Masses 1, 1, 2 and 5 with charges 1, 1, 3 and 2 in a 3D trap, at coupling 0.2

In the 3D continuum (ħ = 1), with no exchange symmetry imposed,
H = p₁²/2 + p₂²/2 + p₃²/4 + p₄²/10 + r₁²/2 + r₂²/2 + 3r₃²/2 + r₄² + 0.2/r₁₂ + 0.6/r₁₃ + 0.4/r₁₄ + 0.6/r₂₃ + 0.4/r₂₄ + 1.2/r₃₄.
Bound the lowest energy E.

Final and intermediate bounds are rounded outwards (lower ones down, upper ones up), with their coefficients rounded in the safe direction. Gaps come from the printed bounds.

1. No repulsion. Dropping the positive repulsion leaves independent oscillators, so E ≥ (3/2)(1 + 1 + √6/2 + √10/5) ≥ 5.785.

2. Tangents. By convexity in r², g/r ≥ 3g/(2d) − gr²/(2d³):
d = 2: 0.2/r₁₂ ≥ 0.15 − 0.025r₁₂²/2
d = 1.6: 0.6/r₁₃ ≥ 0.5625 − 0.147r₁₃²/2
d = 1.6: 0.4/r₁₄ ≥ 0.375 − 0.098r₁₄²/2
d = 1.6: 0.6/r₂₃ ≥ 0.5625 − 0.147r₂₃²/2
d = 1.6: 0.4/r₂₄ ≥ 0.375 − 0.098r₂₄²/2
d = 1.3: 1.2/r₃₄ ≥ 1.3846 − 0.547r₃₄²/2
The potential is then at least 3.4096 + Σ Kᵢⱼrᵢ·rⱼ/2, with K = [0.73, 0.025, 0.147, 0.098; 0.025, 0.73, 0.147, 0.098; 0.147, 0.147, 2.159, 0.547; 0.098, 0.098, 0.547, 1.257].

3. A sum of squares. For symmetric B and the mass matrix M, Σ ‖(∇ⱼ + (Br)ⱼ)ψ‖²/(2mⱼ) ≥ 0 says that the kinetic energy plus r·BM⁻¹Br/2 is at least (3/2)Σ Bᵢᵢ/mᵢ. B = [0.83, 0.01, 0.08, 0.06; 0.01, 0.83, 0.08, 0.06; 0.08, 0.08, 2.05, 0.36; 0.06, 0.06, 0.36, 2.4] leaves
K − BM⁻¹B = [0.03708, 0.00448, −0.00652, 0.0044; 0.00448, 0.03708, −0.00652, 0.0044; −0.00652, −0.00652, 0.01903, −0.0044; 0.0044, 0.0044, −0.0044, 0.033],
which is diagonally dominant, hence nonnegative. Dropping it, E ≥ 3.4096 + (3/2)(0.83 + 0.83 + 2.05/2 + 2.4/5) ≥ 8.157.

4. A Gaussian trial state. In exp(−r·Cr/20), ⟨pᵢ²⟩ = 0.15Cᵢᵢ, and each Cartesian component has the covariance 5C⁻¹. A component of rᵢⱼ has the variance σ² = 5(C⁻¹ᵢᵢ + C⁻¹ⱼⱼ − 2C⁻¹ᵢⱼ), and ⟨1/rᵢⱼ⟩ = √(2/π)/σ. Take C = [8, 0, 1, 1; 0, 8, 1, 1; 1, 1, 20, 5; 1, 1, 5, 22], whose leading minors are 8, 64, 1264, 26048, with C⁻¹ = [3288, 32, −136, −120; 32, 3288, −136, −120; −136, −136, 1392, −304; −120, −120, −304, 1264]/26048.
Kinetic energy: 0.075(8 + 8 + 20/2 + 22/5) = 2.28
Trap: (15/2)(3288 + 3288 + 3·1392 + 2·1264)/26048 ≤ 3.8238
Repulsion: √(10419.2/π)·(0.2/√6512 + 0.6/√4952 + 0.4/√4792 + 0.6/√4952 + 0.4/√4792 + 1.2/√3264) ≤ 3.0000
So E ≤ 2.28 + 3.8238 + 3.0000 ≤ 9.104.

Result: 8.157 ≤ E ≤ 9.104. The gap is 28.5% of the trial energy's rise above step 1, 3.319.

Second case. With no exchange symmetry imposed,
H = p₁²/2 + p₂²/2 + p₃²/4 + p₄²/10 + r₁²/2 + r₂²/2 + 3r₃²/2 + r₄² + 0.5/r₁₂ + 1.5/r₁₃ + 1/r₁₄ + 1.5/r₂₃ + 1/r₂₄ + 3/r₃₄.

1. No repulsion. As in the last case.

2. Tangents. By convexity in r², g/r ≥ 3g/(2d) − gr²/(2d³):
d = 2: 0.5/r₁₂ ≥ 0.375 − 0.063r₁₂²/2
d = 1.8: 1.5/r₁₃ ≥ 1.25 − 0.258r₁₃²/2
d = 2: 1/r₁₄ ≥ 0.75 − 0.125r₁₄²/2
d = 2: 1.5/r₂₃ ≥ 1.125 − 0.188r₂₃²/2
d = 1.8: 1/r₂₄ ≥ 0.8333 − 0.172r₂₄²/2
d = 1.6: 3/r₃₄ ≥ 2.8125 − 0.733r₃₄²/2
The potential is then at least 7.1458 + Σ Kᵢⱼrᵢ·rⱼ/2, with K = [0.554, 0.063, 0.258, 0.125; 0.063, 0.577, 0.188, 0.172; 0.258, 0.188, 1.821, 0.733; 0.125, 0.172, 0.733, 0.97].

3. A sum of squares. B = [0.72, 0.04, 0.15, 0.07; 0.04, 0.74, 0.1, 0.12; 0.15, 0.1, 1.85, 0.54; 0.07, 0.12, 0.54, 1.99] leaves
K − BM⁻¹B = [0.02177, −0.00458, −0.00031, 0.00144; −0.00458, 0.01992, 0.00254, 0.00564; −0.00031, 0.00254, 0.01893, −0.00392; 0.00144, 0.00564, −0.00392, 0.01288],
which is diagonally dominant, hence nonnegative. Dropping it, E ≥ 7.1458 + (3/2)(0.72 + 0.74 + 1.85/2 + 1.99/5) ≥ 11.320.

4. A Gaussian trial state. Take C = [7, 0, 2, 1; 0, 7, 2, 1; 2, 2, 17, 7; 1, 1, 7, 16], whose leading minors are 7, 49, 777, 10185, with C⁻¹ = [1508, 53, −175, −21; 53, 1508, −175, −21; −175, −175, 770, −315; −21, −21, −315, 777]/10185.
Kinetic energy: 0.075(7 + 7 + 17/2 + 16/5) = 1.9275
Trap: (15/2)(1508 + 1508 + 3·770 + 2·777)/10185 ≤ 5.0663
Repulsion: √(4074/π)·(0.5/√2910 + 1.5/√2628 + 1/√2327 + 1.5/√2628 + 1/√2327 + 3/√2177) ≤ 6.2496
So E ≤ 1.9275 + 5.0663 + 6.2496 ≤ 13.244.

Result: 11.320 ≤ E ≤ 13.244. The gap is 25.8% of the trial energy's rise above step 1, 7.459.

Third case. With no exchange symmetry imposed,
H = p₁²/2 + p₂²/2 + p₃²/4 + p₄²/10 + r₁²/2 + r₂²/2 + 3r₃²/2 + r₄² + 1/r₁₂ + 3/r₁₃ + 2/r₁₄ + 3/r₂₃ + 2/r₂₄ + 6/r₃₄.

1. No repulsion. Dropping the positive repulsion leaves independent oscillators, so E ≥ (3/2)(1 + 1 + √6/2 + √10/5) ≥ 5.78.

2. Tangents. By convexity in r², g/r ≥ 3g/(2d) − gr²/(2d³):
d = 2.3: 1/r₁₂ ≥ 0.652 − 0.083r₁₂²/2
d = 2: 3/r₁₃ ≥ 2.25 − 0.375r₁₃²/2
d = 2: 2/r₁₄ ≥ 1.5 − 0.25r₁₄²/2
d = 2.1: 3/r₂₃ ≥ 2.142 − 0.324r₂₃²/2
d = 2: 2/r₂₄ ≥ 1.5 − 0.25r₂₄²/2
d = 2: 6/r₃₄ ≥ 4.5 − 0.75r₃₄²/2
The potential is then at least 12.544 + Σ Kᵢⱼrᵢ·rⱼ/2, with K = [0.292, 0.083, 0.375, 0.25; 0.083, 0.343, 0.324, 0.25; 0.375, 0.324, 1.551, 0.75; 0.25, 0.25, 0.75, 0.75].

3. A sum of squares. B = [0.48, 0.05, 0.26, 0.21; 0.05, 0.54, 0.21, 0.21; 0.26, 0.21, 1.65, 0.57; 0.21, 0.21, 0.57, 1.56] leaves
K − BM⁻¹B = [0.01648, −0.00412, 0.00126, −0.00092; −0.00412, 0.01803, 0.00041, 0.00073; 0.00126, 0.00041, 0.01307, 0.00321; −0.00092, 0.00073, 0.00321, 0.01263],
which is diagonally dominant, hence nonnegative. Dropping it, E ≥ 12.544 + (3/2)(0.48 + 0.54 + 1.65/2 + 1.56/5) ≥ 15.77.

4. A Gaussian trial state. Take C = [5, 1, 2, 2; 1, 5, 2, 2; 2, 2, 16, 7; 2, 2, 7, 13], whose leading minors are 5, 24, 352, 3336, with C⁻¹ = [735, −99, −48, −72; −99, 735, −48, −72; −48, −48, 280, −136; −72, −72, −136, 352]/3336.
Kinetic energy: 0.075(5 + 5 + 16/2 + 13/5) = 1.545
Trap: (15/2)(735 + 735 + 3·280 + 2·352)/3336 ≤ 6.777
Repulsion: √(1334.4/π)·(1/√1668 + 3/√1111 + 2/√1231 + 3/√1111 + 2/√1231 + 6/√904) ≤ 10.677
So E ≤ 1.545 + 6.777 + 10.677 ≤ 19.00.

Result: 15.77 ≤ E ≤ 19.00. The gap is 24.4% of the trial energy's rise above step 1, 13.22.